H₅⁴⁺ as an irregular planar cluster, lowest π state: a lower bound from the local energy, built term by term

An electron moves around these fixed nuclei, with positions (x, y, z) in bohr:
  1: charge 1 at (−8, −2, 0)
  2: charge 1 at (−0.4, −4.7, 0)
  3: charge 1 at (−3.6, 5, 0)
  4: charge 1 at (3.3, 2.7, 0)
  5: charge 1 at (8.6, −1, 0)
E is the lowest level that is odd in z. In atomic units, without the constant repulsion between the nuclei, H = −∇²/2 + V, where V is the sum over the nuclei of −(charge)/(distance from the nucleus). The lowest such state is χ = z times a positive function, as it has no nodes beyond those that its symmetry forces. Since ∇²χ = 0, ∇²(χf) = χΔf, where Δf = ∇²f + 2∇χ·∇f/χ.
A variational calculation with many Gaussians gives E ≈ −0.6076 (computed). The task is to prove a lower bound without a basis set.

Terms that are alike share a coefficient, and are written as sums:
  Σ is over all the nuclei
  Σ_A is over nucleus 1
  Σ_B is over nucleus 2
  Σ_C is over nucleus 3
  Σ_D is over nucleus 4
  Σ_F is over nucleus 5
  Σ_K is over the pair (4, 5), 6.5 apart
  Σ_L is over the pair (3, 4), 7.3 apart
  Σ_M is over the pair (1, 2), 8.1 apart
  Σ_N is over the pair (1, 3), 8.3 apart
  Σ_O is over the pair (2, 4), 8.3 apart
Inside a sum, a is the electron's distance from the first nucleus and b from the second. So |∇a| = 1 and Δa = 4/a, and c = ∇a·∇b is the cosine of the angle between the directions to the two nuclei. Also r² = x² + y² + z².

The local energy of φ = χ exp(−S) is
  W = Hφ/φ = V + ΔS/2 − |∇S|²/2.
For any state ψ of this symmetry, integration by parts gives ⟨ψ|H − W|ψ⟩ = ∫|∇ψ − ψ∇φ/φ|²/2 ≥ 0, so E ≥ inf W (Barta's inequality). Here S must be finite inside the region. It may have cusps, but no kink across a surface, which would add a delta function to W. W is concave in the coefficients of S, so optimizing them is a convex problem with one constraint for each configuration, and only a few constraints are active. Adding a multiple of f to S changes W at the rate Δf/2 − ∇S·∇f. It can raise the best bound by at most its coefficient times the sum of these rates, weighted by the active constraints' Lagrange multipliers. Limits are for ε → 0⁺. Where W diverges, the constraint is that its leading coefficient is not negative, and the rates are those of that coefficient. The rates use the printed coefficients. Multipliers and optimized values are only computed. The multipliers add up to 1, apart from those where W diverges, and negligible ones are left out. “Proved” means that W ≥ the bound was verified for all configurations by interval arithmetic on boxes, with 1/r as a coordinate far away, and with each pole bounded through its coefficient. Proved bounds are rounded down, and the gaps and their percentages come from the bounds and E as printed.

Start with S = α Σ_A(a) + β Σ_B(a) + γ Σ_C(a) + δ Σ_D(a) + η Σ_F(a), a product of orbitals on all the nuclei. W's poles at the nuclei must not be negative, so α ≥ 1/2, β ≥ 1/2, γ ≥ 1/2, δ ≥ 1/2 and η ≥ 1/2. But far away all the ∇a are parallel, so |∇S|² tends to at least 25/4, and the best bound is only −25/8. S needs each cusp only near its own nucleus.

Each new term comes from a scan of simple ones, with additive constants sized from the variational calculation. Every candidate in turn is added, with all the coefficients roughly optimized, and one is picked by how close its bound comes to the computed E, with a penalty for a long formula. The other candidates shown are sampled afterwards, favouring those that gain, but leaving out any that beat it or nearly tie. Pairs of the candidates shown are tried too, though some may be skipped. A pair is kept only if it looks clearly better than those tried that include the term picked and have no tiny coefficient. The search also tries dropping a term that it added earlier, or changing any additive constant in it. These tries are reported only when they are adopted.

Round 1. About 380 candidates are tried for a term ζf, including these:
  f = Σ_N(1/(a + b)), Δf = Σ_N(−4/(a(a + b)²) − 4/(b(a + b)²) + 4(1 + c)/(a + b)³).
  f = ln(Σ_A(exp(−0.25a)) + Σ_B(exp(−0.25a)) + Σ_C(exp(−0.25a)) + 2 Σ_D(exp(−0.25a)) + Σ_F(exp(−0.25a))).
  f = x/(50 + r²), Δf = 8r²x/(50 + r²)³ − 14x/(50 + r²)².
  f = Σ_C(√(50 + a²)), Δf = Σ_C(5/√(50 + a²) − a²/((50 + a²)√(50 + a²))).
With all the coefficients optimized again:
  f | best ζ | bound
  Σ_N(1/(a + b)) | −32 | −2.573
  ln(Σ_A(exp(−0.25a)) + Σ_B(exp(−0.25a)) + Σ_C(exp(−0.25a)) + 2 Σ_D(exp(−0.25a)) + Σ_F(exp(−0.25a))) | −3.0 | −0.621
  x/(50 + r²) | no gain (meaning under about 1% of what is left to gain)
  Σ_C(√(50 + a²)) | −0.48 | −2.223
Keep ln(Σ_A(exp(−0.25a)) + Σ_B(exp(−0.25a)) + Σ_C(exp(−0.25a)) + 2 Σ_D(exp(−0.25a)) + Σ_F(exp(−0.25a))), so that S = α Σ_A(a) + β Σ_B(a) + γ Σ_C(a) + δ Σ_D(a) + η Σ_F(a) + ζ ln(Σ_A(exp(−0.25a)) + Σ_B(exp(−0.25a)) + Σ_C(exp(−0.25a)) + 2 Σ_D(exp(−0.25a)) + Σ_F(exp(−0.25a))).
With ζ = −2.97, η = 0.03, δ = −0.04, γ = 0.07, β = 0.07 and α = −0.015, E ≥ −0.621 is proved, which leaves a gap of 0.013 to the computed E.

Round 2. About 380 candidates are tried for a term κf, including these:
  f = Σ_M((a − b)³), Δf = Σ_M(−12a²/b + 48a + 12b²/a − 48b − 12ac + 12bc).
  f = Σ_L((a − b)³), Δf = Σ_L(−12a²/b + 48a + 12b²/a − 48b − 12ac + 12bc).
  f = Σ_L(ln(a² + b²)), Δf = Σ_L(20/(a² + b²) − 4a²/(a² + b²)² − 4b²/(a² + b²)² − 8abc/(a² + b²)²).
  f = z²/(10 + r²)², Δf = 6/(10 + r²)² − 36z²/(10 + r²)³ + 24r²z²/(10 + r²)⁴.
  f = √(50 + r²), Δf = 5/√(50 + r²) − r²/((50 + r²)√(50 + r²)).
  f = Σ_L(ab/(a + b)), Δf = Σ_L(4a/(b(a + b)) + 4b/(a(a + b)) + 2c/(a + b) − 2a(3 + c)/(a + b)² − 2b(3 + c)/(a + b)² + 4ab(1 + c)/(a + b)³).
  f = Σ_D(√(50 + a²)), Δf = Σ_D(5/√(50 + a²) − a²/((50 + a²)√(50 + a²))).
With all the coefficients optimized again:
  f | best κ | bound
  Σ_M((a − b)³) | 0.00011 | −0.6203
  Σ_L((a − b)³) | no gain
  Σ_L(ln(a² + b²)) | −0.090 | −0.6203
  z²/(10 + r²)² | −0.17 | −0.6201
  √(50 + r²) | 0.52 | −0.6176
  Σ_L(ab/(a + b)) | no gain
  Σ_D(√(50 + a²)) | 0.15 | −0.6188
Keep √(50 + r²), so that S = α Σ_A(a) + β Σ_B(a) + γ Σ_C(a) + δ Σ_D(a) + η Σ_F(a) + ζ ln(Σ_A(exp(−0.25a)) + Σ_B(exp(−0.25a)) + Σ_C(exp(−0.25a)) + 2 Σ_D(exp(−0.25a)) + Σ_F(exp(−0.25a))) + κ√(50 + r²).
With κ = 0.5, ζ = −4, η = −0.06, δ = −0.23, γ = −0.07, β = −0.094 and α = −0.104, E ≥ −0.6179 is proved, which leaves a gap of 0.010.
At the optimum, the active constraints are:
  (1) (−1, −2.4, 3.3), 4.1 from nucleus 2: multiplier 0.46
  (2) (5.4, 4.7, 0), 2.9 from nucleus 4: multiplier 0.31
  (3) (−1.7, −0.9, 0), 4.0 from nucleus 2: multiplier 0.21
  (4) (3.6, −0.8, 0), 3.5 from nucleus 4: multiplier 0.02

Round 3. About 380 candidates are tried for a term νf, including these:
  f = Σ_K((a − b)²), Δf = Σ_K(20 − 8a/b − 8b/a − 4c).
  f = Σ_O((a − b)³), Δf = Σ_O(−12a²/b + 48a + 12b²/a − 48b − 12ac + 12bc).
  f = ln(Σ(1/(2 + a))), for which, with m for the sum, ∇m = Σ((−1/(2 + a)²)∇a), Δm = Σ(2/(2 + a)³ − 4/(a(2 + a)²)) and Δf = Δm/m − |∇m|²/m².
  f = Σ_K(1/(a + b)), Δf = Σ_K(−4/(a(a + b)²) − 4/(b(a + b)²) + 4(1 + c)/(a + b)³).
  f = Σ_L(a/(a + b)), Δf = Σ_L(4/(a(a + b)) − 2(3 + c)/(a + b)² − 4a/(b(a + b)²) + 4a(1 + c)/(a + b)³).
  f = Σ_F(ln(3 + a)), Δf = Σ_F(4/(a(3 + a)) − 1/(3 + a)²).
With all the coefficients optimized again:
  f | rates at (1), (2), (3), (4) | weighted sum | best ν | bound
  Σ_K((a − b)²) | 0.44, 2.2, −0.86, 3.1 | 0.77 | 0.0034 | −0.6157
  Σ_O((a − b)³) | −12, −99, −13, 24 | −38 | −0.000087 | −0.6149
  ln(Σ(1/(2 + a))) | 0.0057, 0.030, −0.028, −0.025 | 0.0055 | 0.24 | −0.6165
  Σ_K(1/(a + b)) | 0.0011, 0.0029, 0.00014, −0.0076 | 0.0013 | 0.43 | −0.6172
  Σ_L(a/(a + b)) | 0.0029, 0.0042, 0.0077, −0.011 | 0.0040 | 0.33 | −0.6165
  Σ_F(ln(3 + a)) | −0.0088, 0.000057, −0.0017, 0.056 | −0.0033 | −0.28 | −0.6170
Keep Σ_O((a − b)³), so that S = α Σ_A(a) + β Σ_B(a) + γ Σ_C(a) + δ Σ_D(a) + η Σ_F(a) + ζ ln(Σ_A(exp(−0.25a)) + Σ_B(exp(−0.25a)) + Σ_C(exp(−0.25a)) + 2 Σ_D(exp(−0.25a)) + Σ_F(exp(−0.25a))) + κ√(50 + r²) + ν Σ_O((a − b)³).
With ν = −0.00008, κ = 0.5, ζ = −3.9, η = −0.03, δ = −0.258, γ = −0.055, β = −0.087 and α = −0.1, E ≥ −0.6152 is proved, which leaves a gap of 0.0076.
At the optimum, the active constraints are:
  (1) (4.1, 3.9, 2.7), 3.1 from nucleus 4: multiplier 0.26
  (2) (−1.4, 1.4, 3.5), 5.5 from nucleus 3: multiplier 0.25
  (3) (−1.2, −4, 2.7), 2.9 from nucleus 2: multiplier 0.18
  (4) (3.8, 0, 0), 2.7 from nucleus 4: multiplier 0.18
  (5) (−4, 7, 2.6), 3.3 from nucleus 3: multiplier 0.09
  (6) (−1.7, 0.2, 0), 5.1 from nucleus 2: multiplier 0.04

Round 4. About 370 candidates are tried for a term τf, including these:
  f = Σ_K((a − b)²).
  f = Σ_K(ln(5 + (a − b)²)), Δf = Σ_K(8(a − b)/(a(5 + (a − b)²)) − 8(a − b)/(b(5 + (a − b)²)) + 4(1 − c)/(5 + (a − b)²) + 8(a − b)²(c − 1)/(5 + (a − b)²)²).
  f = ln(Σ_A(exp(−0.5a)) + 1.5 Σ_B(exp(−0.5a)) + Σ_C(exp(−0.5a)) + Σ_D(exp(−0.5a)) + Σ_F(exp(−0.5a))).
  f = Σ_K(ln(50 + (a − b)²)), Δf = Σ_K(8(a − b)/(a(50 + (a − b)²)) − 8(a − b)/(b(50 + (a − b)²)) + 4(1 − c)/(50 + (a − b)²) + 8(a − b)²(c − 1)/(50 + (a − b)²)²).
With all the coefficients optimized again:
  f | rates at (1), (2), (3), (4), (5), (6) | weighted sum | best τ | bound
  Σ_K((a − b)²) | 1.1, −0.23, 0.48, 3.5, −0.75, −1.2 | 0.83 | 0.0027 | −0.6137
  Σ_K(ln(5 + (a − b)²)) | −0.031, −0.024, 0.0098, 0.083, −0.017, −0.063 | −0.0014 | no gain
  ln(Σ_A(exp(−0.5a)) + 1.5 Σ_B(exp(−0.5a)) + Σ_C(exp(−0.5a)) + Σ_D(exp(−0.5a)) + Σ_F(exp(−0.5a))) | 0.0471, 0.0601, −0.0671, −0.123, 0.0972, −0.0556 | −0.00042 | no gain
  Σ_K(ln(50 + (a − b)²)) | 0.0074, −0.0056, 0.0076, 0.055, −0.0085, −0.019 | 0.010 | 0.21 | −0.6135
Keep Σ_K(ln(50 + (a − b)²)), so that S = α Σ_A(a) + β Σ_B(a) + γ Σ_C(a) + δ Σ_D(a) + η Σ_F(a) + ζ ln(Σ_A(exp(−0.25a)) + Σ_B(exp(−0.25a)) + Σ_C(exp(−0.25a)) + 2 Σ_D(exp(−0.25a)) + Σ_F(exp(−0.25a))) + κ√(50 + r²) + ν Σ_O((a − b)³) + τ Σ_K(ln(50 + (a − b)²)).
With τ = 0.2, ν = −0.00009, κ = 0.56, ζ = −4.04, η = −0.07, δ = −0.265, γ = −0.065, β = −0.103 and α = −0.115, E ≥ −0.6138 is proved, which leaves a gap of 0.0062.

So far, S = −0.115 Σ_A(a) − 0.103 Σ_B(a) − 0.065 Σ_C(a) − 0.265 Σ_D(a) − 0.07 Σ_F(a) − 4.04 ln(Σ_A(exp(−0.25a)) + Σ_B(exp(−0.25a)) + Σ_C(exp(−0.25a)) + 2 Σ_D(exp(−0.25a)) + Σ_F(exp(−0.25a))) + 0.56√(50 + r²) − 0.00009 Σ_O((a − b)³) + 0.2 Σ_K(ln(50 + (a − b)²))
gives E ≥ −0.6138. The gap is 1.0% of the binding energy, −E.

The search went further. Those steps are left out, as each gained little or was not proved, but they did lead to a better bound. The best one proved is E ≥ −0.6131, which leaves a gap of 0.0055, and comes from
  S = −0.1087 Σ_A(a) − 0.1187 Σ_B(a) − 0.078 Σ_C(a) − 0.26 Σ_D(a) − 0.08 Σ_F(a) − 4.03 ln(Σ_A(exp(−0.25a)) + Σ_B(exp(−0.25a)) + Σ_C(exp(−0.25a)) + 2 Σ_D(exp(−0.25a)) + Σ_F(exp(−0.25a))) + 0.6√(50 + r²) − 0.00009 Σ_O((a − b)³) + 0.26 Σ_K(ln(50 + (a − b)²)) − 0.01y²/√(50 + r²).